Barta's bound for the XXZ model on a 7-site fragment of the body-centred cubic lattice

For 7 spins 1/2, H = Σ (SᵢˣSⱼˣ + SᵢʸSⱼʸ + 0.5 SᵢᶻSⱼᶻ) over 10 bonds: 1–3, 1–4, 1–5, 1–6, 2–5, 2–6, 3–7, 4–7, 5–7, 6–7. Bound the lowest energy E with total Sᶻ = 1/2, and the step from E to the lowest energy with Sᶻ = 3/2.

Bounds are rounded outwards (lower ones down, upper ones up) unless marked “about”, and the stars' minima are rounded down. Errors and the step's range come from the printed bounds.

Rotating the sublattice {1,2,7} by π about z (Marshall) makes every exchange element −1/2, so E ≥ min Hψ/ψ for any ψ > 0 on the 35 configurations with 3 spins down. If a counts antiparallel bonds, ψ = 1 has Hψ/ψ = 1.25 − 0.75a. As a is at most 10 and averages 10×2×3×4/(7×6) = 40/7, −6.25 ≤ E ≤ −3.035.

Take ψ = tᵃ with t = 1.19. Exchanging an antiparallel bond's spins adds −½t^(the change in a) to the diagonal energy. The worst configuration at each a:
a | configurations | down spins of the worst | Hψ/ψ
10 | 1 | {1,2,7} | −1.25 − ½(2t⁻³ + 4t⁻⁴ + 4t⁻⁵) ≥ −3.679
8 | 2 | {3,5,6} | −0.75 − ½(2t⁻² + 6t⁻³) ≥ −3.237
7 | 4 | {1,5,7} | −0.5 − ½(t³ + 2t⁻¹ + 4t⁻²) ≥ −3.596
6 | 9 | {1,5,6} | −0.25 − ½(2t² + 2t + 2t⁻¹) ≥ −3.697
5 | 16 | {1,3,5} | −½(t³ + 2t² + 2t) ≥ −3.449
4 | 3 | {1,3,4} | 0.25 − ½(2t³ + 2t²) ≥ −2.852
So E ≥ −3.697. Raising t worsens the row a = 6, and lowering it a = 10. Numerically, those values of a hold 26% and 18% of the true state's weight.

For comparison, a star of d bonds with Sᶻ = m has its lowest level at −Δ/4 − ½√((d+1)²/4 + (Δ² − 1)m²) if |m| ≤ (d − 1)/2, where Δ = 0.5 is the zz coupling. Its polarized states, at Δd/4, lie higher. H is the sum of the stars of 2 and 4 bonds around {1,2,7}, with the minima −0.125 − ½√(1.5² − 0.75×0.5²) and −0.125 − ½√(2.5² − 0.75×0.5²), so E ≥ −0.844 − 2×1.357 = −3.558.

The eigenvector certifies −3.35143 ≤ E ≤ −3.35142. Barta's and Rayleigh's bounds, each optimized, with parameters counted after symmetry and errors relative to that upper end:
  tᵃ (1 parameter): −3.693 (10%) and −3.304 (1.4%)
  a factor per bond and site (6 parameters): −3.451 (3.0%) and −3.3453 (0.18%)
  + pairs at distance 2 (8 parameters): −3.415 (1.9%) and −3.3498 (0.048%)
  + all pairs (8 parameters): −3.415 (1.9%) and −3.3498 (0.048%)
Rayleigh's best t is about 1.220, and at its unrounded value Barta's bound is about −3.78.

With 2 spins down, such functions give [−2.59624, −2.59623]. So by them alone the step lies between −2.59624 + 3.3498 = 0.75356 and −2.59623 + 3.415 = 0.81877. That sector's eigenvector certifies [−2.59624, −2.59623], and the two eigenvectors narrow the difference to [0.75518, 0.7552].